Is there a complete gap above band 6 of a rectangular lattice with plane group pg?

An atom in the infinite continuum has H = −∇² + V with

V = 1.5 cos x − 2.5 sin x cos y + 1.5 sin 2y.

The coordinates are the phases bᵢ·r of the cell's reciprocal basis, so ∇² = ∂x² + 1.5∂y², with energies in units of ħ²b₁²/2m. Reciprocal vectors G = (h, j) have integer entries, and |G|² = h² + 1.5j². Bound Δ = min E₇(k) − max E₆(k), over the whole Brillouin zone of the primitive cell.

Bounds are rounded outwards (lower ones down, upper ones up), and squared distances are rounded up. Percentages and bounds on Δ come from the printed numbers, unless marked “before rounding” or “by slope”.

Term by term V ≥ −(1.5×1 + 2.5×1 + 1.5×1) = −5.5, and subdividing the cell proves V ≥ v = −3.95. Treated as separate oscillators (uncertified), the wells give Δ ≈ 0.27.

well at (in units of π) | per primitive cell | V | curvatures κ | quanta √(2κ) | lowest level
(1.30, 0.81) | 2 | −3.95 | 2.44, 11.0 | 2.21, 4.69 | −0.50

Symmetry and time reversal leave 1/4 of the zone, a quadrilateral with corners Γ = (0, 0), X = (1/2, 0), Y = (0, 1/2) and S = (1/2, 1/2), where |k|² ≤ 5/8. Plane waves up to a cutoff give upper bounds. On the rest H(k) ≥ d(G) = (|G| − |k|max)² − 3.95. If every d exceeds 3, subtracting Σ V|G⟩⟨G|V/(d − 3) over them (Schur) gives a lower matrix, whose levels below 3 are lower bounds at every k. Where a coarse search puts the edges, the two matrices give:

G² up to | waves | least d | E₆ at (1/2, 2/5) | E₇ at (0, 1/10)
4 | 11 | (√5.5 − 0.791)² − 3.95 ≈ −1.5 | ≤ 2.592, no lower bound | ≤ 2.455, no lower bound
9 | 23 | (√10 − 0.791)² − 3.95 ≈ 1.7 | ≤ 2.219, no lower bound | ≤ 2.309, no lower bound
17.5 | 51 | (√22 − 0.791)² − 3.95 ≈ 11.3 | [2.067, 2.081] | [2.2007, 2.2040]
38.5 | 103 | (√40 − 0.791)² − 3.95 ≈ 26.7 | [2.072559, 2.072611] | [2.202421, 2.202426]
70 | 181 | (√73 − 0.791)² − 3.95 ≈ 56.2 | [2.072570, 2.072571] | [2.202422, 2.202423]

With 181 waves, the symmetry points and corners show that Δ ≤ 2.213 − 2.046 = 0.167:

k | levels for V = 0 | lower bands, roughly | E₆ | E₇
Γ | 0, 1 (×2), 3/2 (×2), 5/2 (×4) | −1.29, −0.79, 0.61, 0.72, 1.53 | [1.764, 1.765] | [2.212, 2.213]
X | 1/4 (×2), 7/4 (×4), 9/4 (×2) | −1.27, −0.81, 0.52, 0.81, 1.42 | [1.997, 1.998] | [2.345, 2.346]
Y | 3/8 (×2), 11/8 (×4), 27/8 (×2) | −1.06, −1.06, 0.64, 0.64, 1.59 | [1.592, 1.593] | [2.879, 2.880]
S | 5/8 (×4), 21/8 (×4) | −1.06, −1.06, 0.54, 0.54, 2.05 | [2.046, 2.047] | [2.585, 2.586]

In between, use that H(k) − |k|² is affine in k. Cut the domain into six cells and freeze the six lowest states of each centre. Their top Ritz value is at least E₆ and convex in k, so the corners prove E₆ ≤ 2.240:

corners | top Ritz value there
Γ, Y, (1/4, 1/4) | 1.964, 1.938, 1.958
Γ, X, (1/4, 1/4) | 1.924, 2.240, 2.007
(1/4, 1/4), Y, (1/4, 1/2) | 2.050, 1.640, 1.797
(1/4, 1/4), (1/4, 1/2), S | 2.011, 1.849, 2.214
(1/4, 1/4), X, (1/2, 1/4) | 2.108, 2.121, 2.091
(1/4, 1/4), (1/2, 1/4), S | 2.040, 2.122, 2.215

For E₇, cut the domain afresh, and in each cell add to the lower matrix a large multiple of the projector on the centre's six lowest states. That has rank six, so the least eigenvalue μ is still at most E₇. For any point c, μ − |k − c|² is concave in k, so its least value at the corners bounds the whole cell. With rounded entries this gives E₇ ≥ 2.136:

corners | μ there | c | squared distance to c | least difference
Γ, (0, 1/4), (1/4, 1/4) | 2.143, 2.196, 2.300 | (0, 0.05) | 0.004, 0.060, 0.123 | 2.136
Γ, (1/4, 0), (1/4, 1/4) | 2.138, 2.352, 2.285 | (0.01, 0.01) | 0.001, 0.058, 0.144 | 2.137
(0, 1/4), Y, (1/4, 1/4) | 2.218, 2.773, 2.232 | (0.1, 0.25) | 0.010, 0.104, 0.023 | 2.208
(1/4, 0), X, (1/4, 1/4) | 2.355, 2.228, 2.248 | (0.39, 0.11) | 0.038, 0.031, 0.049 | 2.197
(1/4, 1/4), Y, S | 2.200, 2.805, 2.375 | (1/4, 1/4) | 0, 0.157, 0.157 | 2.200
(1/4, 1/4), X, S | 2.302, 2.233, 2.400 | (0.5, 0.14) | 0.081, 0.030, 0.195 | 2.203

Conversely, E₆ ≥ 2.072890 at about (0.500, 0.410) and E₇ ≤ 2.199860 at about (0, 0.136), both found by the bisection below, so Δ ≤ 0.126970. The slack is the distance to that, as a share of its size. Now bisect the worst cell repeatedly, each half keeping its parent's bound if that is better. Here the corner values and distances aren't rounded. For comparison, the last column uses only that √(E + 3.95) has slope at most 1 in k, with at least as many cells.

cells | max E₆ ≤ | min E₇ ≥ | Δ ≥ | slack | time | Δ ≥, by slope
2 + 2 | 2.542 | 1.781 | −0.761 | 699% | 0.1 s | −3.908
6 + 6 | 2.240 | 2.137 | −0.103 | 181% | 0.4 s | −2.185
24 + 24 | 2.089 | 2.197 | 0.108 | 15% | 1.7 s | −0.967
100 + 100 | 2.072904 | 2.199859 | 0.126955 | 0.012% | 6.5 s | −0.283

So 0.126955 ≤ Δ ≤ 0.126970, and the gap is complete. Before rounding, the cutoff's uncertainty in the two levels behind the upper bound makes up under 1% of this interval. Discarding the cells whose bounds rule them out puts the maximum within 0.023 of (0.5, 0.41) and the minimum within 0.002 of (0, 0.136), up to symmetry, so the gap is indirect. The symmetry points and corners alone overestimate Δ by at least 2.212 − 2.047 − 0.127 = 0.038. The oscillator estimate is about 2.1 times the gap.

The same proof at other depths gives:

V scaled by | max E₆ | min E₇ | Δ
0.25 | [2.613, 2.615] | [2.057, 2.058] | [−0.558, −0.555]
0.5 | [2.478, 2.479] | [2.115, 2.116] | [−0.364, −0.362]
0.75 | [2.296, 2.298] | [2.175, 2.176] | [−0.123, −0.120]
1 | [2.072890, 2.072904] | [2.199859, 2.199860] | [0.126955, 0.126970]

The gap opens between 0.75 and 1 times this depth.